12 repelling beads joined by 18 springs

Classical beads a to l move in a plane. Each of the springs ab, af, ag, bc, bd, bj, cd, de, ef, ek, el, fg, gh, hi, hj, hk, ij, kl has the energy r²/2, and each of the 66 pairs of beads adds 1/r², r being their distance. Springs can cross. Enclose the lowest energy E₀.

Bounds are rounded outwards (lower ones down, upper ones up), the best c down, and energies in other dimensions up. Unless stated otherwise, gaps come from the printed bounds.

For any w > 0, 1/r² ≥ m(w) − wr²/2 with m = √(2w), and equality at w = 2/r⁴. Giving each pair a weight w leaves Σ m(w) plus a quadratic form in the positions, with the matrix Ω = L − L(w), where L is the springs' graph Laplacian and L(w) that of the weights. So Ω ⪰ 0 proves E₀ ≥ Σ m(w).

Equal weights. The degrees are 3, 4, 2, 3, 4, 3, 3, 4, 2, 3, 3, 2, and det(λ − L) = λ(λ − 3)²(λ³ − 10λ² + 28λ − 17)²(λ³ − 10λ² + 28λ − 20). Its lowest nonzero root, 0.83575, must cover the eigenvalue 12w of L(w), so w = 0.06964 (rounded down) and E₀ ≥ 24.63.

Paths. There are 18, 27, 21 pairs at graph distances D = 1, 2, 3. Try w = c/D⁴. By Cauchy–Schwarz a pair's r² is at most D times the sum of r² along a shortest path, so it loads each spring there by c/D³, shared equally among such paths. The loads, divided by c, are
bj de hk: 1 + 5/8 + (11/2)/27 = 1.8287
ab ef gh: 1 + 5/8 + 3/27 = 1.7361
bd ek hj: 1 + 3/8 + 4/27 = 1.5231
bc el hi: 1 + 2/8 + (7/2)/27 = 1.3796
af ag fg: 1 + 2/8 + (5/2)/27 = 1.3426
cd ij kl: 1 + 1/8 + (5/2)/27 = 1.2176
Loads up to 1 keep Ω ⪰ 0, so c ≈ 0.5468. The unrounded c gives m ≈ 1.0458, 0.2614, 0.1162 and E₀ ≥ 28.32. Testing Ω directly allows c = 0.6953, for 31.93.

Free weights. E is convex in the Gram matrix of the beads, so its minimum in 11 dimensions is easy to find, and its unrounded distances give the best w, here rounded down.
pairs | D | r | w | m | r in 2D
ab ef gh | 1 | 1.466 | 0.432 | 0.9295 | 1.08
af ag fg | 1 | 1.288 | 0.726 | 1.2050 | 1.15
bc el hi | 1 | 1.300 | 0.7 | 1.1832 | 1.30
bd ek hj | 1 | 1.349 | 0.603 | 1.0982 | 1.59
bj de hk | 1 | 1.511 | 0.383 | 0.8752 | 1.92
cd ij kl | 1 | 1.255 | 0.806 | 1.2696 | 1.28
ac fl gi | 2 | 2.501 | 0.0511 | 0.3197 | 2.12
ad fk gj | 2 | 2.133 | 0.0965 | 0.4393 | 1.65
ae bg fh | 2 | 2.262 | 0.0763 | 0.3906 | 2.23
ah bf eg | 2 | 2.245 | 0.0786 | 0.3965 | 2.02
aj df gk | 2 | 2.175 | 0.0893 | 0.4226 | 1.49
be bh eh | 2 | 2.275 | 0.0746 | 0.3863 | 2.98
bi ce hl | 2 | 2.742 | 0.0353 | 0.2657 | 3.19
cj dl ik | 2 | 2.610 | 0.0431 | 0.2936 | 3.22
dj dk jk | 2 | 2.453 | 0.0552 | 0.3323 | 3.10
ai cf gl | 3 | 3.074 | 0.0224 | 0.2117 | 2.56
ak dg fj | 3 | 2.792 | 0.0329 | 0.2565 | 2.45
al cg fi | 3 | 3.457 | 0.014 | 0.1673 | 3.22
bk dh ej | 3 | 2.760 | 0.0344 | 0.2623 | 3.51
bl ch ei | 3 | 3.425 | 0.0145 | 0.1703 | 4.13
ci cl il | 3 | 3.838 | 0.00922 | 0.1358 | 4.48
ck di jl | 3 | 3.527 | 0.0129 | 0.1606 | 4.21
Ω has the diagonal 0.655, 1.494, 0.282, 0.789, 1.494, 0.655, 0.655, 1.494, 0.282, 0.789, 0.789, 0.282, and exact elimination finds only the positive pivots 0.655, 1.00, 0.213, 0.304, 0.630, 0.266, 0.08, 0.08, 0.03, 0.005, 0.008. So E₀ ≥ 33.51. Weights of 14 digits (0.01 s) give 33.53, and with the best of 150 descents in 2D,
33.53 ≤ E₀ ≤ 36.18.

Relative to the upper bound, the gap is 32% with equal weights, 22% with paths, 12% with the best c and 7.3% with free weights. The relaxed optimum spans 3 dimensions (numerically), with Σx² = 13.8, 13.8, 6.95 along its principal axes. The trial has Σx² = 20.0, 20.0. Of the gap, from unrounded values, 9.2% is the quadratic form Ω, and the tangents lose 90.8%, led by the rows of ab (19.9%), aj (14.2%) and bj (11.8%). The best energies found in 1D (68.59) and in 3D (33.54) obey the same bound.